Five spins coupled to three boson modes

X and Z are Pauli matrices, a string is a product of them, and a₁, a₂ and a₃ annihilate bosons. Enclose the lowest eigenvalue E₀ of
  (a) H = −2X₁ − 2X₂ − 2X₃ − X₄ − X₅ + a₁†a₁ + (a₁ + a₁†)(Z₁ + Z₂ + Z₃ + Z₄) + a₂†a₂ + (a₂ + a₂†)(Z₁ + Z₃ + Z₄ + Z₅) + a₃†a₃ + (a₃ + a₃†)(Z₃ + Z₄ − Z₅)
  (b) H = −3X₁ − X₂ − 4X₃ − 3X₄ − 4X₅ + 4a₁†a₁ + (a₁ + a₁†)(Z₁ + Z₂ + Z₃ + Z₄) + 2a₂†a₂ + (a₂ + a₂†)(2Z₁ + Z₃ + Z₄ + Z₅) + 4a₃†a₃ + (a₃ + a₃†)(Z₃ + Z₄ + Z₅)
  (c) H = −2X₁ − 4X₂ − 2X₃ − X₄ − 2X₅ + a₁†a₁ + (a₁ + a₁†)(Z₁ + Z₂ + Z₃ + 2Z₄) + 2a₂†a₂ + (a₂ + a₂†)(−Z₁ − Z₃ + 2Z₄ − Z₅) + 2a₃†a₃ + (a₃ + a₃†)(Z₃ + Z₄ + Z₅)

Bounds are rounded outwards (lower ones down, upper ones up). Percentages come from the rounded numbers as printed.

(a) A mode of frequency ω that couples to a spin operator Q has ωa†a + (a + a†)Q = ω(a + Q/ω)†(a + Q/ω) − Q²/ω. The first term is nonnegative, and is dropped. Here Q²/ω is
  (Z₁ + Z₂ + Z₃ + Z₄)²/1 = 4 + 2Z₁Z₂ + 2Z₁Z₃ + 2Z₁Z₄ + 2Z₂Z₃ + 2Z₂Z₄ + 2Z₃Z₄, for a₁
  (Z₁ + Z₃ + Z₄ + Z₅)²/1 = 4 + 2Z₁Z₃ + 2Z₁Z₄ + 2Z₁Z₅ + 2Z₃Z₄ + 2Z₃Z₅ + 2Z₄Z₅, for a₂
  (Z₃ + Z₄ − Z₅)²/1 = 3 + 2Z₃Z₄ − 2Z₃Z₅ − 2Z₄Z₅, for a₃
so H ≥ −11 + K, with K = −2X₁ − 2X₂ − 2X₃ − X₄ − X₅ − 2Z₁Z₂ − 4Z₁Z₃ − 4Z₁Z₄ − 2Z₂Z₃ − 2Z₂Z₄ − 6Z₃Z₄ − 2Z₁Z₅. On any set of mutually anticommuting strings P, Σ⟨P⟩² ≤ 1, because the operator Σ⟨P⟩P has the mean Σ⟨P⟩² and squares to that same number. These inequalities can be added with weights. The weighted sets
  1 × {X₂, Z₁Z₂}
  2 × {X₁, Z₁Z₃}
  1 × {X₂, Z₂Z₃}
  1 × {X₁, Z₁Z₄}
  1 × {X₄, Z₁Z₄}
  1 × {X₂, Z₂Z₄}
  3 × {X₃, Z₃Z₄}
  1 × {X₅, Z₁Z₅}
add up to 3⟨X₁⟩² + 3⟨X₂⟩² + 3⟨X₃⟩² + ⟨X₄⟩² + ⟨X₅⟩² + ⟨Z₁Z₂⟩² + 2⟨Z₁Z₃⟩² + 2⟨Z₁Z₄⟩² + ⟨Z₂Z₃⟩² + ⟨Z₂Z₄⟩² + 3⟨Z₃Z₄⟩² + ⟨Z₁Z₅⟩² ≤ 11. By Cauchy–Schwarz, with each squared coupling divided by its coefficient in that sum,
  ⟨K⟩² ≤ 11·(4/3 + 4/3 + 4/3 + 1 + 1 + 4 + 16/2 + 16/2 + 4 + 4 + 36/3 + 4) = 550,
so E₀ ≥ −11 − 5√22 ≥ −34.4521.

For an upper bound, give the spins (⟨Z⟩, ⟨X⟩) = (1, 0), (0.96, 0.28), (1, 0), (1, 0), (0.96, 0.28), so that ⟨Q⟩ is 3.96 for a₁, 3.96 for a₂ and 1.04 for a₃. A coherent state with a = −⟨Q⟩/ω adds −⟨Q⟩²/ω, and ⟨H⟩ = −2·0.28 − 0.28 − 15.6816 − 15.6816 − 1.0816 = −33.2848.

Hence −34.4521 ≤ E₀ ≤ −33.2848, a gap of 3.5% of the trial energy's depth below the mean over all spin states with no bosons (at 0).

(b) Here Q²/ω is
  (Z₁ + Z₂ + Z₃ + Z₄)²/4 = 1 + (1/2)Z₁Z₂ + (1/2)Z₁Z₃ + (1/2)Z₁Z₄ + (1/2)Z₂Z₃ + (1/2)Z₂Z₄ + (1/2)Z₃Z₄, for a₁
  (2Z₁ + Z₃ + Z₄ + Z₅)²/2 = 7/2 + 2Z₁Z₃ + 2Z₁Z₄ + 2Z₁Z₅ + Z₃Z₄ + Z₃Z₅ + Z₄Z₅, for a₂
  (Z₃ + Z₄ + Z₅)²/4 = 3/4 + (1/2)Z₃Z₄ + (1/2)Z₃Z₅ + (1/2)Z₄Z₅, for a₃
so H ≥ −21/4 + K, with K = −3X₁ − X₂ − 4X₃ − 3X₄ − 4X₅ − (1/2)Z₁Z₂ − (5/2)Z₁Z₃ − (5/2)Z₁Z₄ − (1/2)Z₂Z₃ − (1/2)Z₂Z₄ − 2Z₃Z₄ − 2Z₁Z₅ − (3/2)Z₃Z₅ − (3/2)Z₄Z₅. The weighted sets
  1 × {X₁, Z₁Z₂}
  4 × {X₁, Z₁Z₃}
  1 × {X₃, Z₁Z₃}
  1 × {X₂, Z₂Z₃}
  5 × {X₄, Z₁Z₄}
  1 × {X₂, Z₂Z₄}
  4 × {X₃, Z₃Z₄}
  4 × {X₅, Z₁Z₅}
  3 × {X₃, Z₃Z₅}
  3 × {X₅, Z₄Z₅}
add up to 5⟨X₁⟩² + 2⟨X₂⟩² + 8⟨X₃⟩² + 5⟨X₄⟩² + 7⟨X₅⟩² + ⟨Z₁Z₂⟩² + 5⟨Z₁Z₃⟩² + 5⟨Z₁Z₄⟩² + ⟨Z₂Z₃⟩² + ⟨Z₂Z₄⟩² + 4⟨Z₃Z₄⟩² + 4⟨Z₁Z₅⟩² + 3⟨Z₃Z₅⟩² + 3⟨Z₄Z₅⟩² ≤ 27. By Cauchy–Schwarz,
  ⟨K⟩² ≤ 27·(9/5 + 1/2 + 16/8 + 9/5 + 16/7 + (1/4)/1 + (25/4)/5 + (25/4)/5 + (1/4)/1 + (1/4)/1 + 4/4 + 4/4 + (9/4)/3 + (9/4)/3) = 57213/140,
so E₀ ≥ −25.4655.

For an upper bound, give the spins (⟨Z⟩, ⟨X⟩) = (0.96, 0.28), (0.8, 0.6), (0.8, 0.6), (0.96, 0.28), (0.8, 0.6), so that ⟨Q⟩ is 3.52 for a₁, 4.48 for a₂ and 2.56 for a₃. Then ⟨H⟩ = −3·0.28 − 0.6 − 4·0.6 − 3·0.28 − 4·0.6 − 0.25·12.3904 − 0.5·20.0704 − 0.25·6.5536 = −21.8512.

Hence −25.4655 ≤ E₀ ≤ −21.8512, a gap of 17% of the trial energy's depth below the mean over all spin states with no bosons (at 0).

(c) Here Q²/ω is
  (Z₁ + Z₂ + Z₃ + 2Z₄)²/1 = 7 + 2Z₁Z₂ + 2Z₁Z₃ + 4Z₁Z₄ + 2Z₂Z₃ + 4Z₂Z₄ + 4Z₃Z₄, for a₁
  (−Z₁ − Z₃ + 2Z₄ − Z₅)²/2 = 7/2 + Z₁Z₃ − 2Z₁Z₄ + Z₁Z₅ − 2Z₃Z₄ + Z₃Z₅ − 2Z₄Z₅, for a₂
  (Z₃ + Z₄ + Z₅)²/2 = 3/2 + Z₃Z₄ + Z₃Z₅ + Z₄Z₅, for a₃
so H ≥ −12 + K, with K = −2X₁ − 4X₂ − 2X₃ − X₄ − 2X₅ − 2Z₁Z₂ − 3Z₁Z₃ − 2Z₁Z₄ − 2Z₂Z₃ − 4Z₂Z₄ − 3Z₃Z₄ − Z₁Z₅ − 2Z₃Z₅ + Z₄Z₅. The weighted sets
  1 × {X₁, Z₁Z₂}
  1 × {X₂, Z₁Z₂}
  3 × {X₁, Z₁Z₃}
  2 × {X₂, Z₂Z₃}
  2 × {X₄, Z₁Z₄}
  4 × {X₂, Z₂Z₄}
  3 × {X₃, Z₃Z₄}
  1 × {X₅, Z₁Z₅}
  2 × {X₅, Z₃Z₅}
  1 × {X₅, Z₄Z₅}
add up to 4⟨X₁⟩² + 7⟨X₂⟩² + 3⟨X₃⟩² + 2⟨X₄⟩² + 4⟨X₅⟩² + 2⟨Z₁Z₂⟩² + 3⟨Z₁Z₃⟩² + 2⟨Z₁Z₄⟩² + 2⟨Z₂Z₃⟩² + 4⟨Z₂Z₄⟩² + 3⟨Z₃Z₄⟩² + ⟨Z₁Z₅⟩² + 2⟨Z₃Z₅⟩² + ⟨Z₄Z₅⟩² ≤ 20. By Cauchy–Schwarz,
  ⟨K⟩² ≤ 20·(4/4 + 16/7 + 4/3 + 1/2 + 4/4 + 4/2 + 9/3 + 4/2 + 4/2 + 16/4 + 9/3 + 1 + 4/2 + 1) = 10970/21,
so E₀ ≥ −34.8557.

For an upper bound, give the spins (⟨Z⟩, ⟨X⟩) = (0.96, 0.28), (0.96, 0.28), (0.96, 0.28), (1, 0), (0.8, 0.6), so that ⟨Q⟩ is 4.88 for a₁, −0.72 for a₂ and 2.76 for a₃. Then ⟨H⟩ = −2·0.28 − 4·0.28 − 2·0.28 − 2·0.6 − 23.8144 − 0.5·0.5184 − 0.5·7.6176 = −31.3224.

Hence −34.8557 ≤ E₀ ≤ −31.3224, a gap of 11% of the trial energy's depth below the mean over all spin states with no bosons (at 0).